Ground-state bootstrap of two coupled Kerr oscillators and one linear mode

Bosonic modes a, b and c have, with no cut-off on the number of quanta,
  H = a†²a² − 2a†a + b†²b² − 2b†b + 4c†c − 0.5(a†b + b†a) − 0.5(b†c + c†b) − 0.5(a†c + c†a).
Bound its lowest eigenvalue E₀ on both sides.

Bounds, including derived ones, are rounded outwards (lower ones down, upper ones up). Widths, growth factors and percentages come from the printed numbers.

H conserves a†a + b†b + c†c. Means are taken in a ground state, averaged over all phase rotations that fix H, (a, b) → (b, a) and complex conjugation, so they are real. The equations of motion are
  [a, H] = 2a†a² − 2a − 0.5b − 0.5c
  [b, H] = 2b†b² − 0.5a − 2b − 0.5c
  [c, H] = −0.5a − 0.5b + 4c
Stationarity, ⟨[O, H]⟩ = 0, gives
  O = c†b: 2⟨b†c†b²⟩ + 0.5⟨b†a⟩ − 0.5⟨c†a⟩ + 0.5⟨b†b⟩ − 6⟨c†b⟩ − 0.5⟨c†c⟩ = 0
  O = c†a: 2⟨a†c†a²⟩ + 0.5⟨a†a⟩ + 0.5⟨b†a⟩ − 6⟨c†a⟩ − 0.5⟨c†b⟩ − 0.5⟨c†c⟩ = 0
No operator lowers the ground energy, so ⟨O†[H, O]⟩ ≥ 0:
  O = a: −2⟨a†²a²⟩ + 2⟨a†a⟩ + 0.5⟨b†a⟩ + 0.5⟨c†a⟩ ≥ 0
  O = a†: 2⟨a†²a²⟩ + 2⟨a†a⟩ − 0.5⟨b†a⟩ − 0.5⟨c†a⟩ − 2 ≥ 0
  O = c: 0.5⟨c†a⟩ + 0.5⟨c†b⟩ − 4⟨c†c⟩ ≥ 0
  O = c†: −0.5⟨c†a⟩ − 0.5⟨c†b⟩ + 4⟨c†c⟩ + 4 ≥ 0
  O = a†a: 0.5⟨b†a⟩ + 0.5⟨c†a⟩ ≥ 0
  O = a†b: 2⟨a†²b†a²b⟩ − 2⟨a†b†²ab²⟩ + 0.5⟨a†b†a²⟩ + 4⟨a†b†ab⟩ + 0.5⟨a†c†ab⟩ − 0.5⟨b†²ab⟩ − 0.5⟨b†c†ab⟩ − 2⟨b†²b²⟩ + 0.5⟨b†a⟩ + 0.5⟨c†b⟩ ≥ 0

For a short certificate, H equals −5.73 + Σ v†Gv, where the positive pivots of G's Gaussian elimination show that it is a sum of squares:
  v = (b†b, b†a, a†b, a†a, 1), G = [0.939, −0.145, 0.2168, −0.11, −1.53545; −0.145, 0.0667, −0.059, 0.2168, −0.135; 0.2168, −0.059, 0.0667, −0.145, −0.1354; −0.11, 0.2168, −0.145, 0.939, −1.53545; −1.53545, −0.135, −0.1354, −1.53545, 5.73], pivots ≈ 0.94, 0.044, 0.0019, 0.015, 0.035
    v†Gv = 0.939a†²a² + 0.0718(a†²ab + a†b†a²) − 0.059(a†²b² + b†²a²) − 0.0866a†b†ab + 0.0718(a†b†b² + b†²ab) + 0.939b†²b² − 2.0652a†a − 0.5604(a†b + b†a) − 2.0652b†b + 5.73
  v = (c, b, a), G = [4, −0.5, −0.5; −0.5, 0.0652, 0.0604; −0.5, 0.0604, 0.0652], pivots ≈ 4.0, 0.0027, 0.0011
    v†Gv = 0.0652a†a + 0.0604(a†b + b†a) − 0.5(a†c + c†a) + 0.0652b†b − 0.5(b†c + c†b) + 4c†c
  v = (b², ab, a²), G = [0.061, −0.0718, 0.059; −0.0718, 0.0866, −0.0718; 0.059, −0.0718, 0.061], pivots ≈ 0.061, 0.0021, 0.0013
    v†Gv = 0.061a†²a² − 0.0718(a†²ab + a†b†a²) + 0.059(a†²b² + b†²a²) + 0.0866a†b†ab − 0.0718(a†b†b² + b†²ab) + 0.061b†²b²
So E₀ ≥ −5.73. With squares only, the optimum has ⟨(a†a + b†b − 3)(a†a + b†b − 4)⟩ = −0.23, which no whole number of quanta allows. Imposing the sign of such products, near the mean numbers that diagonalization gives for the Kerr modes and their total, closes 30% of its distance from the best upper bound found below.

By themselves, squares O†O with O above weight 2 add nothing, since their leading terms can't cancel. They count in the rows that impose both ⟨O†O⟩ ≥ 0 and ⟨O†[H, O]⟩ ≥ 0, which do not use the products. The weights are 1 for a and b and 2 for c. The table has the least and greatest ⟨H⟩ that the constraints allow, for all O up to a weight, from exactly checked semidefinite duals. The width between them is relative to 2.03, the best upper bound's gain over the best coherent state, whose energy is about −3.445.

constraints | free moments | lower | upper | width | seconds
squares only | 8 | −5.682 | none | — | 0.05
squares and such products | 8 | −5.619 | none | — | 0.07
both, weight 2 | 13 | −5.682 | −1.33 | 2.1 | 0.1
both, weight 3 | 30 | −5.60 | −4.90 | 0.34 | 0.4
both, weight 4 | 58 | −5.4787 | −5.409 | 0.034 | 1
both, weight 5 | 97 | −5.47481054 | −5.47481053 | 4.9×10⁻⁹ | 8

A trial state with 18 oscillator states a mode gives E₀ ≤ −5.47481053. With constraints left out at weight 4, each bound's distance from the opposite end of the best interval, [−5.47481054, −5.47481053], grows by the factor in brackets:

restriction | lower | upper
O above weight 2 only annihilates | −5.68 (×53) | −1.41 (×62)
O above weight 2 has at most one creation operator | −5.500 (×6.5) | −1.85 (×55)
no O above weight 2 mixes modes | −5.67 (×50) | −3.53 (×30)
⟨O†[H, O]⟩ ≥ 0 only to weight 3, stationarity kept | −5.512 (×9.6) | −5.17 (×4.6)
⟨O†O⟩ only to weight 3 | −5.547 (×19) | −5.29 (×2.8)

With ⟨H⟩ at most the trial state's energy, the constraints bound other means, beside uncertified values.

mean of | certified at weight 4 | an optimum with squares only
a†a | [1.81, 1.95] | 1.73
c†c | [0.092, 0.108] | 0.097
a†²a² | [1.84, 2.17] | 1.51
a†b + b†a | [2.98, 3.18] | 2.78
a†b†ab | [3.04, 3.52] | 2.75

The best coherent state, rounded to a = 1.1, b = 1.1 and c = 0.3, gives E₀ ≤ −3.421. On the Fock states |1, 2, 1⟩, |1, 3, 0⟩, |2, 1, 1⟩, |2, 2, 0⟩, |3, 1, 0⟩,
  H = [0, −0.5√3, −1, −0.5√2, 0; −0.5√3, −2, 0, −0.5√6, 0; −1, 0, 0, −0.5√2, −0.5√3; −0.5√2, −0.5√6, −0.5√2, −4, −0.5√6; 0, 0, −0.5√3, −0.5√6, −2],
and the vector (0.25, 0.42, 0.25, 1, 0.42) gives E₀ ≤ −5.385. The ratio ⟨a†²a²⟩/⟨a†a⟩² is in [0.48, 0.67], so the number distribution is narrower than Poisson's.